Building the Kantorovich potential of five electrons on 9 sites of a triangular lattice

A finite lattice model has five electrons, at most one per site. Along two unit vectors at 60°, the sites are A (2,0), B (3,0), C (4,0), D (1,1), E (2,1), F (3,1), G (0,2), H (1,2), J (2,2):

    A B C
   D E F
  G H J

The Coulomb pair energy 120/r is rounded to w = 120, 69, 60, 45, 35 at squared distances r² = 1, 3, 4, 7, 12. The mean occupations are ρ = A 0.2, B 0.4, C 0.6, D 0.6, E 0.6, F 0.5, G 0.9, H 0.8, J 0.4. A plan is a mixture of configurations (lists of occupied sites) with these means, and V is the least mean repulsion of any plan. No quantum state with these occupations has less.

The pair energies are
    B   C   D   E   F   G   H   J
A 120  60 120 120  69  60  69  60
B     120  69 120 120  45  60  69
C          45  69 120  35  45  60
D             120  60 120 120  69
E                 120  69 120 120
F                      45  69 120
G                         120  60
H                             120

Given any potential u on the sites, call a configuration's repulsion minus its sum of u its net energy. If c is the lowest of the 126 net energies, averaging gives V ≥ c + Σ u_i ρ_i. Start from the Hartree potential Σ_{j≠i} w_ij ρ_j, rounded: u = A 396, B 386, C 280, D 412, E 452, F 386, G 307, H 399, J 399. The lowest is ACEGJ, with c = 713 − 396 − 280 − 452 − 307 − 399 = −1121, so V ≥ −1121 + 1868.1 = 747.1.

If every lowest configuration has at most k electrons in a set S, but ρ(S) > k, raising u on S by δ gains δ(ρ(S) − k), until a fuller configuration ties. Each step scans many sets for an S with a large gain. It lists the configurations that are lowest, then one that ties with them soonest and its present net energy. A site written twice counts double, and is raised by 2δ.
1. S = CDEFGH has ρ = 4 but gets 3 from ACEGJ. ACDFH has 4 there, at 777 − 396 − 280 − 412 − 386 − 399 = −1096, so δ = 25. Now u = (396, 386, 305, 437, 477, 411, 332, 424, 399), c = −1196, V ≥ 772.1.
2. S = BCGH has ρ = 2.7 but gets 2 from ACDFH, ACEGJ. ACFGH has 3 there, at 692 − 396 − 305 − 411 − 332 − 424 = −1176, so δ = 20. Now u = (396, 406, 325, 437, 477, 411, 352, 444, 399), c = −1236, V ≥ 786.1.
3. S = DEGH has ρ = 2.9 but gets 2 from ACDFH, ACEGJ, ACFGH. ACEGH has 3 there, at 767 − 396 − 325 − 477 − 352 − 444 = −1227, so δ = 9. Now u = (396, 406, 325, 446, 486, 411, 361, 453, 399), c = −1254, V ≥ 794.2.
4. S = BCEFGHJ has ρ = 4.2 but gets at most 4 from ACDFH, ACEGH, ACEGJ, ACFGH. BEFGH has 5 there, at 888 − 406 − 486 − 411 − 361 − 453 = −1229, so δ = 25. Now u = (396, 431, 350, 446, 511, 436, 386, 478, 424), c = −1354, V ≥ 799.2.
5. S = DG has ρ = 1.5 but gets 1 from ACEGH, ACEGJ, ACFGH, BEFGH. CDEGJ has 2 there, at 767 − 350 − 446 − 511 − 386 − 424 = −1350, so δ = 4. Now u = (396, 431, 350, 450, 511, 436, 390, 478, 424), c = −1358, V ≥ 801.2.
6. S = GHJ has ρ = 2.1 but gets 2 from ACEGH, ACEGJ, ACFGH, BEFGH, CDEGJ. ACGHJ has 3 there, at 689 − 396 − 350 − 390 − 478 − 424 = −1349, so δ = 9. Now u = (396, 431, 350, 450, 511, 436, 399, 487, 433), c = −1376, V ≥ 802.1.
7. S = ADEFHJ has ρ = 3.1 but gets 3 from ACEGH, ACEGJ, ACFGH, ACGHJ, BEFGH, CDEGJ. AEFGH has 4 there, at 861 − 396 − 511 − 436 − 399 − 487 = −1368, so δ = 8. Now u = (404, 431, 350, 458, 519, 444, 399, 495, 441), c = −1400, V ≥ 802.9.
8. S = CDEFH has ρ = 3.1 but gets at most 3 from ACEGH, ACEGJ, ACFGH, ACGHJ, AEFGH, BEFGH, CDEGJ. CEFGH has 4 there, at 812 − 350 − 519 − 444 − 399 − 495 = −1395, so δ = 5. Now u = (404, 431, 355, 463, 524, 449, 399, 500, 441), c = −1415, V ≥ 803.4.
9. S = GHJ has ρ = 2.1 but gets 2 from ACEGH, ACFGH, AEFGH, BEFGH, CDEGJ, CEFGH. ACGHJ has 3 there, at 689 − 404 − 355 − 399 − 500 − 441 = −1410, so δ = 5. Now u = (404, 431, 355, 463, 524, 449, 404, 505, 446), c = −1425, V ≥ 803.9.
10. S = DH has ρ = 1.4 but gets 1 from ACEGH, ACFGH, ACGHJ, AEFGH, BEFGH, CDEGJ, CEFGH. BDFGH has 2 there, at 828 − 431 − 463 − 449 − 404 − 505 = −1424, so δ = 1. Now u = (404, 431, 355, 464, 524, 449, 404, 506, 446), c = −1426, V ≥ 804.3.
11. S = ABCDEFHJ has ρ = 4.1 but gets 4 from ACEGH, ACFGH, ACGHJ, AEFGH, BDFGH, BEFGH, CDEGJ, CEFGH. BCDHJ has 5 there, at 777 − 431 − 355 − 464 − 506 − 446 = −1425, so δ = 1. Now u = (405, 432, 356, 465, 525, 450, 404, 507, 447), c = −1430, V ≥ 804.4.
12. S = DEGHHJ has ρ = 4.1 but gets at most 4 from ACEGH, ACFGH, ACGHJ, AEFGH, BCDHJ, BDFGH, BEFGH, CDEGJ, CEFGH. CEGHJ has 5 there, at 818 − 356 − 525 − 404 − 507 − 447 = −1421, so δ = 9. Now u = (405, 432, 356, 474, 534, 450, 413, 525, 456), c = −1466, V ≥ 805.3.

The lowest configurations can now be mixed into ρ, and such a plan attains the bound:
probability | configuration | repulsion | sum of u
0.3 | BDFGH | 69 + 120 + 45 + 60 + 60 + 120 + 120 + 45 + 69 + 120 = 828 | 2294
0.2 | CDEGJ | 45 + 69 + 35 + 60 + 120 + 120 + 69 + 69 + 120 + 60 = 767 | 2233
0.1 | ACEGH | 60 + 120 + 60 + 69 + 69 + 35 + 45 + 69 + 120 + 120 = 767 | 2233
0.1 | AEFGH | 120 + 69 + 60 + 69 + 120 + 69 + 120 + 45 + 69 + 120 = 861 | 2327
0.1 | BCDHJ | 120 + 69 + 60 + 69 + 45 + 45 + 60 + 120 + 69 + 120 = 777 | 2243
0.1 | CEFGH | 69 + 120 + 35 + 45 + 120 + 69 + 120 + 45 + 69 + 120 = 812 | 2278
0.1 | CEGHJ | 69 + 35 + 45 + 60 + 69 + 120 + 120 + 120 + 60 + 120 = 818 | 2284
Hence V = 0.3·828 + 0.2·767 + 0.1·767 + 0.1·861 + 0.1·777 + 0.1·812 + 0.1·818 = 805.3, which is 128.45 below the mean field, Σ_{i<j} w_ij ρ_i ρ_j = 933.75. Relative to that 128.45, the gap was 45% initially, 8.6% after step 3, 2.5% after step 6, 1.1% after step 9 and 0.70% after step 11.

Since c doesn't depend on ρ, the same u is a tangent bound for every other density:
charge moved | tangent bound | exact | an optimal plan
0.1 from C to D | 805.3 + 0.1·118 = 817.1 | 818 | 0.4 BDFGH + 0.2 CDEGJ + 0.1 ACEGH + 0.1 AEFGH + 0.1 CDEHJ + 0.1 CEGHJ
0.2 from J to B | 805.3 − 0.2·24 = 800.5 | 805.3 | 0.4 BDFGH + 0.2 BCEGH + 0.1 ACEGH + 0.1 ACEGJ + 0.1 CDEFH + 0.1 CDEGJ
0.4 from F to C | 805.3 − 0.4·94 = 767.7 | 779.4 | 0.2 BCEGH + 0.2 CDEGJ + 0.1 ACEGH + 0.1 ACGHJ + 0.1 BCDGH + 0.1 BCDHJ + 0.1 CDEGH + 0.1 CDFGH
0.4 from H to B | 805.3 − 0.4·93 = 768.1 | 792.1 | 0.3 BCDGJ + 0.2 BDEFG + 0.2 BEFGH + 0.1 ACDFH + 0.1 ACEGJ + 0.1 BCEGH